Lower bounds from smaller clusters, for charges (−1, −1, −1, +5, −2) of masses (5, 3, 1.5, 1, 1) in a plane

Five point charges move in a continuous plane, with H = Σ pᵢ²/2mᵢ + Σᵢ<ⱼ qᵢqⱼ/rᵢⱼ and ħ = 1. Particles 1 to 5 have charges −1, −1, −1, +5, −2 and masses 5, 3, 1.5, 1, 1. E is the bottom of the spectrum, at zero total momentum. Labels such as 14 name groups of particles. Bound E by splitting H.

Bounds are rounded outwards (lower ones down, upper ones up). Gaps, and percentages of them, come from the printed numbers.

If H is split into pieces, E is at least the sum of their ground energies. An attraction −g/r with kinetic energy νk²/2, where the momentum k is conjugate to the separation, has the ground energy −2g²/ν. An isolated pair has ν = 1/mᵢ + 1/mⱼ:
attracting pairs | g | ν | energy alone
14 | 5 | 1.2 | −125/3
24 | 5 | 4/3 | −37.5
34 | 5 | 5/3 | −30
45 | 10 | 2 | −100

Drop the repulsions (12, 13, 15, 23, 25, 35) and divide each particle's kinetic energy equally among its attractions. Rounded down, the pairs get ν₁₄ = 0.45; ν₂₄ = 7/12; ν₃₄ = 11/12; ν₄₅ = 1.25, so E ≥ −2[25/0.45 + 25/(7/12) + 25/(11/12) + 100/1.25] ≥ −411.38. Better, particle 4 gives 0.43 to 14, 0.3 to 24 and 0.27 to 45. Then ν₁₄ = 0.63; ν₂₄ = 19/30; ν₃₄ = 2/3; ν₄₅ = 1.27, and E ≥ −2[25/0.63 + 25/(19/30) + 25/(2/3) + 100/1.27] ≥ −390.80.

At zero total momentum p₁ can be eliminated, and any combination Σcₙpₙ with cⱼ − cᵢ = 1 (and c₁ = 0) is conjugate to the separation of i and j. A semidefinite program picks
k₁₄ = 0.507p₂ + 0.504p₃ + p₄ + 0.636p₅, ν₁₄ = 0.815
k₂₄ = −0.598p₂ + 0.007p₃ + 0.402p₄ + 0.109p₅, ν₂₄ = 0.903
k₃₄ = 0.006p₂ − 0.754p₃ + 0.246p₄ + 0.067p₅, ν₃₄ = 1.158
k₄₅ = −0.004p₂ − 0.003p₃ − 0.307p₄ + 0.693p₅, ν₄₅ = 1.775
To three decimals, Σνk² is 0.532p₂² + 0.865p₃² + 1.198p₄² + 1.198p₅² + 0.399p₂·p₃ + 0.4p₂·p₄ + 0.399p₂·p₅ + 0.4p₃·p₄ + 0.399p₃·p₅ + 0.399p₄·p₅, and twice the kinetic energy is 0.533p₂² + 0.867p₃² + 1.2p₄² + 1.2p₅² + 0.4p₂·p₃ + 0.4p₂·p₄ + 0.4p₂·p₅ + 0.4p₃·p₄ + 0.4p₃·p₅ + 0.4p₄·p₅. Unrounded, the latter minus the former is positive semidefinite. So E ≥ −2[25/0.815 + 25/0.903 + 25/1.158 + 100/1.775] ≥ −272.58.

A triple can also keep part of a repulsion. Each takes a positive part of the kinetic form, which fixes its three ν (rounded here, with their shares of the isolated values; the rest of each is spent in triples that lack that pair). Its energy is at least inf (hφ)/φ for its Hamiltonian h and any φ > 0 (Barta). Here log φ is a polynomial of 255 terms in compactified distances, and Bernstein expansions verify the infimum. With optimized shares:
124: potential −1.7/r₁₄ − 1.75/r₂₄ + 1/r₁₂, with ν₁₄ = 0.3761 (31%), ν₂₄ = 0.4379 (33%), ν₁₂ = 0.1097 (21%). Its pair 14 alone would have −15.37, and the triple is above −23.085.
134: potential −0.95/r₁₄ − 1.5/r₃₄ + 1/r₁₃, with ν₁₄ = 0.1974 (16%), ν₃₄ = 0.4415 (26%), ν₁₃ = 0.1553 (18%). Its pair 34 alone would have −10.19, and the triple is above −12.731.
145: potential −2.35/r₁₄ − 4.1/r₄₅ + 2/r₁₅, with ν₁₄ = 0.4578 (38%), ν₄₅ = 0.8065 (40%), ν₁₅ = 0.3070 (26%). Its pair 45 alone would have −41.69, and the triple is above −48.470.
234: potential −0.9/r₂₄ − 1.25/r₃₄ + 1/r₂₃, with ν₂₄ = 0.2002 (15%), ν₃₄ = 0.3609 (22%), ν₂₃ = 0.1331 (13%). Its pair 34 alone would have −8.659, and the triple is above −10.258.
245: potential −2.35/r₂₄ − 3.5/r₄₅ + 2/r₂₅, with ν₂₄ = 0.4847 (36%), ν₄₅ = 0.6842 (34%), ν₂₅ = 0.3177 (24%). Its pair 45 alone would have −35.81, and the triple is above −41.264.
345: potential −2.25/r₃₄ − 2.4/r₄₅ + 2/r₃₅, with ν₃₄ = 0.5457 (33%), ν₄₅ = 0.4646 (23%), ν₃₅ = 0.3466 (21%). Its pair 45 alone would have −24.80, and the triple is above −27.418.
So E ≥ −23.085 − 12.731 − 48.470 − 10.258 − 41.264 − 27.418 ≥ −163.23.

From above, 300 correlated Gaussians give E ≤ −151.85, in ball arithmetic. Relative to that energy:
pieces | E ≥ | gap | seconds
pairs, equal shares | −411.38 | 171% | –
pairs, tuned shares | −390.80 | 157% | –
pairs, mixed momenta | −272.58 | 80% | 0.03
triples | −163.23 | 7.5% | 420
Thus −163.23 ≤ E ≤ −151.85, from the row for triples. Triples close 91% of the gap that pairs leave.

The rest is uncertified. The triples' own trial energies add up to −161.47, so up to about 15% of their gap comes from bounding them, and the rest from the splitting. With the repulsions dropped, the best triples would give about −265. In the Gaussian state the repulsion is 10.3 (12), 6.90 (13), 21.8 (15), 6.31 (23), 19.3 (25) and 13.3 (35), or 65% of the pairs' gap of 120.73. Each triple's mean in that state exceeds its bound. The last column is the loss, relative to |E|, of the best splitting without that triple and its copies.
triple | mean | excess, over all copies | loss without it
124 | −21.400 | 1.685 | 7.6%
134 | −11.302 | 1.429 | 5.0%
145 | −45.954 | 2.516 | 16%
234 | −8.883 | 1.375 | 4.4%
245 | −38.802 | 2.462 | 14%
345 | −25.515 | 1.903 | 10%

The relaxations' optimal ⟨1/r⟩, beside the Gaussian state's:
pairs | coupling | pairs' optimum | triples' optimum | Gaussians
12 | +1 | dropped | 9.4 | 10.3
13 | +1 | dropped | 6.4 | 6.90
14 | −5 | 24.5 | 17 | 16.6
15 | +2 | dropped | 9.8 | 10.9
23 | +1 | dropped | 5.6 | 6.31
24 | −5 | 22.1 | 15 | 14.0
25 | +2 | dropped | 8.4 | 9.66
34 | −5 | 17.3 | 10 | 8.59
35 | +2 | dropped | 6.1 | 6.63
45 | −10 | 22.5 | 18 | 18.6